A ±J spin glass on the kagome lattice, repeating every 27 sites

The infinite kagome lattice consists of the integer points (x, y) with x and y not both even, with metric R² = x² + xy + y². Spins σ = ±1 have H = −Σ J σσ′, with bonds on the pairs at R² = 1. The couplings have periods (6,0) and (0,6). A cell's sites are a (1,0), b (3,0), c (5,0), d (0,1), e (1,1), f (2,1), g (3,1), h (4,1), i (5,1), j (1,2), k (3,2), l (5,2), m (0,3), n (1,3), o (2,3), p (3,3), q (4,3), r (5,3), s (1,4), t (3,4), u (5,4), v (0,5), w (1,5), x (2,5), y (3,5), z (4,5), A (5,5). Two letters name a bond, which may cross into the next cell. Unless listed, J = 1.

Sample 1: J = −1 on aw, ax, bg, by, ci, de, dl, ej, fj, gk, hk, il, jn, ko, lq, mr, mu, os, qt, ru, sv, yz.
Sample 2: J = −1 on ad, ae, aw, ax, bf, cv, di, lq, op, pt, qt, sw, tx, ty, uz, uA.
Sample 3: J = −1 on bf, bg, by, ch, di, ef, fg, hi, ko, op, pq, qr, wx, xy.
Sample 4: J = −1 on ko, no, qt, sw.

Bound each sample's ground-state energy per cell, E₀, over all configurations of the infinite lattice.

Per cell, E = −S + 2W, where S is the sum of the strengths |J|, and W is that sum over the broken (positive) terms. A loop with a negative product of J is frustrated: it must break a bond. If such loops are weighted so that those through each term add to at most its strength, their total weight is at most W. Those tried here repeat no letter, and loops must close in the infinite lattice.

Sample 1 has S = 54. Its shortest candidates have 3 terms (ade, bfg, chi, jmn, kop, lqr, mru, nos, pqt, svw), and the best weights give W ≥ 10.
The certificate puts weight 1 on ade, bfg, chi, jmn, kop, lqr, mru, nos, pqt, svw. So E₀ ≥ −54 + 2·10 = −34.
Setting σ = −1 only on a, b, c, e, f, g, h, l, o, u, v, z, A breaks ad, bg, hi, jn, lr, mr, no, op, qt, vw, so W = 10 and E₀ = −34. A ground state can break terms with spare strength only at zero density, and here these are aw, ax, by, bz, cv, cA, di, dl, ef, ej, fj, gh, gk, hk, il, tx, ty, uz, uA, vA, wx, xy, yz, zA.

Sample 2 has S = 54. Its shortest candidates have 3 terms (bfg, cvA, dil, kop, lqr, svw), and the best weights give W ≥ 6.
The certificate puts weight 1 on bfg, cvA, dil, kop, lqr, svw. So E₀ ≥ −54 + 2·6 = −42.
Setting σ = −1 only on a, p, q, v, w, x, y, z, A, and reversing all spins with each step of (0,6), breaks bf, cv, di, kp, qr, sv, so W = 6 and E₀ = −42.

Sample 3 has S = 54. Its shortest candidates have 3 terms (awx, bfg, byz, dil, efj, lqr, pqt, txy), and the best weights give W ≥ 8.
The certificate puts weight 1 on awx, bfg, byz, dil, efj, lqr, pqt, txy. So E₀ ≥ −54 + 2·8 = −38.
Setting σ = −1 only on a, b, d, e, g, h, k, l, p, q, t, x breaks aw, bg, bz, ej, il, lr, pq, ty, so W = 8 and E₀ = −38.

Sample 4 has S = 54. Its shortest candidates have 3 terms (kop, nos, pqt, svw), and the best weights give W ≥ 4.
The certificate puts weight 1 on kop, nos, pqt, svw. So E₀ ≥ −54 + 2·4 = −46.
Setting σ = +1 on the whole cell breaks ko, no, qt, sw, so W = 4 and E₀ = −46.

All this took 0.3 s, with the cell's loops already listed.